How much frustration a ferromagnet on the Cairo pentagonal lattice with the diagonals of its pentagons survives, J = (−1, −1, −1, −1, J₅)

Spins 1/2 sit on the infinite Cairo pentagonal lattice with the diagonals of its pentagons. Its 2D cell has six sites (A1, A2, B1 to B4), and B3(0,1) is B3 shifted by (0,1) cells. Each cell's 30 bonds form five symmetry classes:
class 1, J₁ = −1: A1–B1, A1–B2, A1–B3(0,1), A1–B4(1,0), A2–B1(−1,0), A2–B2, A2–B3, A2–B4(0,−1) (making a connected net)
class 2, J₂ = −1: B1–B3, B2–B4 (making dimers)
class 3, J₃ = −1: A1–A2, A1–A2(1,0), A1–A2(0,1), A1–A2(1,1) (diagonals, making a connected net)
class 4, J₄ = −1: B1–B2, B1–B2(1,0), B1–B4(1,0), B1–B4(1,−1), B2–B3, B2–B3(0,1), B3–B4(0,−1), B3–B4(1,−1) (diagonals, making a connected net)
class 5, J₅ > 0: A1–B1(0,1), A1–B2(1,0), A1–B3, A1–B4, A2–B1, A2–B2(0,−1), A2–B3(−1,0), A2–B4 (diagonals, making a connected net)
H = Σ J Sᵢ·Sⱼ counts each bond once, with ħ = 1. Bound J₅*, the largest J₅ at which the fully polarized state is a ground state.

Bounds are rounded outwards (lower ones down, upper ones up), and a tiny safety margin can shift even round values. Gaps and percentages come from the printed bounds.

Let p₁, p₂, p₃, p₄, p₅ average the singlet projector Π = 1/4 − S·S by class. A cell's energy exceeds the polarized state's by 8p₁ + 2p₂ + 4p₃ + 8p₄ − 8J₅p₅. Three spins obey aΠ₁₂ + bΠ₂₃ ≥ Π₁₃/(1/a + 1/b) for a, b > 0, like conductances in series. The path A1–B4(1,0)–B1(0,1) spans a class-5 bond. Sharing each ferromagnetic coupling among that path's symmetry copies gives 1 to its one class-1 bond and 1 to its one class-4 bond. So J₅* ≥ 1/(1 + 1) = 1/2.

To test a magnon, tilt the spins by small angles proportional to u = 0, 0, 1, 1, 1, 1 on A1, A2, B1, B2, B3, B4 in every cell. A bond's Π is then proportional to (Δu)², and by class Σ(Δu)² is 8 × 1² = 8, 0, 0, 0 and 8 × 1² = 8. So J₅* ≤ 8/8 = 1.

Each of these optimized states lies below the polarized one for J₅ over its entry, by interval arithmetic.
state | J₅* ≤
two magnons over 3000 nearby relative positions, with Bloch phases (0°, 0°) per cell | 0.995
six unentangled spins, repeated by (1,0) (0,1), with p₅ = 0.50 | 1.001
one 16-site and one 8-site cluster, repeated by (2,0) (1,−2), with p₅ = 0.57 | 0.887
one 12-site cluster joined by three 4-site gates, repeated by (1,1) (1,−1), with p₅ = 0.59 | 0.853
A search for compact bound states of three or four magnons found none that beats one magnon.

Spread the coefficients of 8p₁ + 2p₂ + 4p₃ + 8p₄ − 8J₅p₅ over a cluster to make an operator W, perhaps with added terms whose weights cancel over equivalent places. If W ≥ 0, then summing its symmetry copies shows that no state lies below the polarized one, so J₅* ≥ J₅. Here are six of 48 clusters tried with tuned weights, each the best trade-off of bound and simplicity in its size range, except V, picked as a weaker contrast:
I, a triangle with four of its 14 neighbours: A2, B1, B3, A1(0,−1), A1, A2(1,0), B4(0,−1)
II, a tetrahedron with five of its 15 neighbours: A1, B1, B2, B3, A2, A2(1,0), B4(1,0), B2(1,0), A1(0,−1)
III, B1 with seven of its nine neighbours and three further sites: B1, B3, B2(1,0), B4(1,0), B3(1,1), A1, A2(1,0), A2, A1(0,−1), A1(1,0), A2(1,1)
IV, B1 with its nine neighbours and three further sites: B1, B3, B2(1,0), B4(1,0), B3(1,1), A1, A2(1,0), A2, A1(0,−1), B2, B4(1,−1), A1(1,0), A2(1,1)
V, A1 with its twelve neighbours: A1, B1, B2, B3(0,1), B4(1,0), B3, B4, B1(0,1), B2(1,0), A2, A2(1,0), A2(0,1), A2(1,1)
VI, a class-2 bond with its ten neighbours and two further sites: B1, B3, B2, B4(1,−1), B4, B2(1,−1), A1, A2, A1(0,−1), A2(1,0), B2(1,0), B2(0,−1), B4(1,0), B4(0,−1)
The table has the best J₅ at which a search by Newton's method certified each, to 0.001, with the number of free weights in brackets.
cluster | sites | equal weights | tuned weights | added pair terms | added four-site terms | gap relative to 0.853 | seconds
I | 7 | 0.485 | 0.716 (11) | 0.716 (12) | 0.734 (40) | 14% | 0.4
II | 9 | 0.670 | 0.749 (19) | 0.750 (24) | not run | 12% | 1
III | 11 | 0.435 | 0.760 (13) | 0.762 (15) | 0.769 (88) | 9.8% | 25
IV | 13 | 0.720 | 0.768 (17) | 0.771 (23) | not run | 9.6% | 9
V | 13 | 0.680 | 0.762 (5) | 0.763 (6) | not run | 11% | 3
VI | 14 | 0.254 | 0.767 (8) | 0.768 (10) | not run | 10% | 9

At J₅ = 0.76, number the sites of V from 1 to 13 and share out these weights evenly:
Π, class 1, total 8: 3.8 over 1–2, 1–3, 1–4, 1–5; 2 over 2–11, 3–10, 4–12, 5–13; 2.2 over 6–10, 7–12, 8–13, 9–11
Π, class 2, total 2: 2 over 2–6, 3–7, 4–8, 5–9
Π, class 3, total 4: 4 over 1–10, 1–11, 1–12, 1–13
Π, class 4, total 8: 3.6 over 2–3, 2–5, 3–4, 4–5; 4.4 over 2–9, 3–6, 4–7, 5–8
Π, class 5, total −6.08: −3.18 over 1–6, 1–7, 1–8, 1–9; −2.1 over 2–10, 3–12, 4–13, 5–11; −0.8 over 6–11, 7–10, 8–12, 9–13
Interval Cholesky factorization proves W ≥ 0.0097 outside the polarized multiplet, where it vanishes, so J₅* ≥ 0.76. The table's 0.762 comes from a separate certificate at that J₅, with the weights tuned to seven decimals.

The best lower bound is the table's entry for IV with added pair terms, whose certificate isn't printed. So 0.771 ≤ J₅* ≤ 0.853. Cluster IV closes 77% of the distance from 0.5 to 0.853. The softest single magnon found would put the threshold at 1.000, which the state of one 12-site cluster joined by three 4-site gates proves too high by at least 0.147.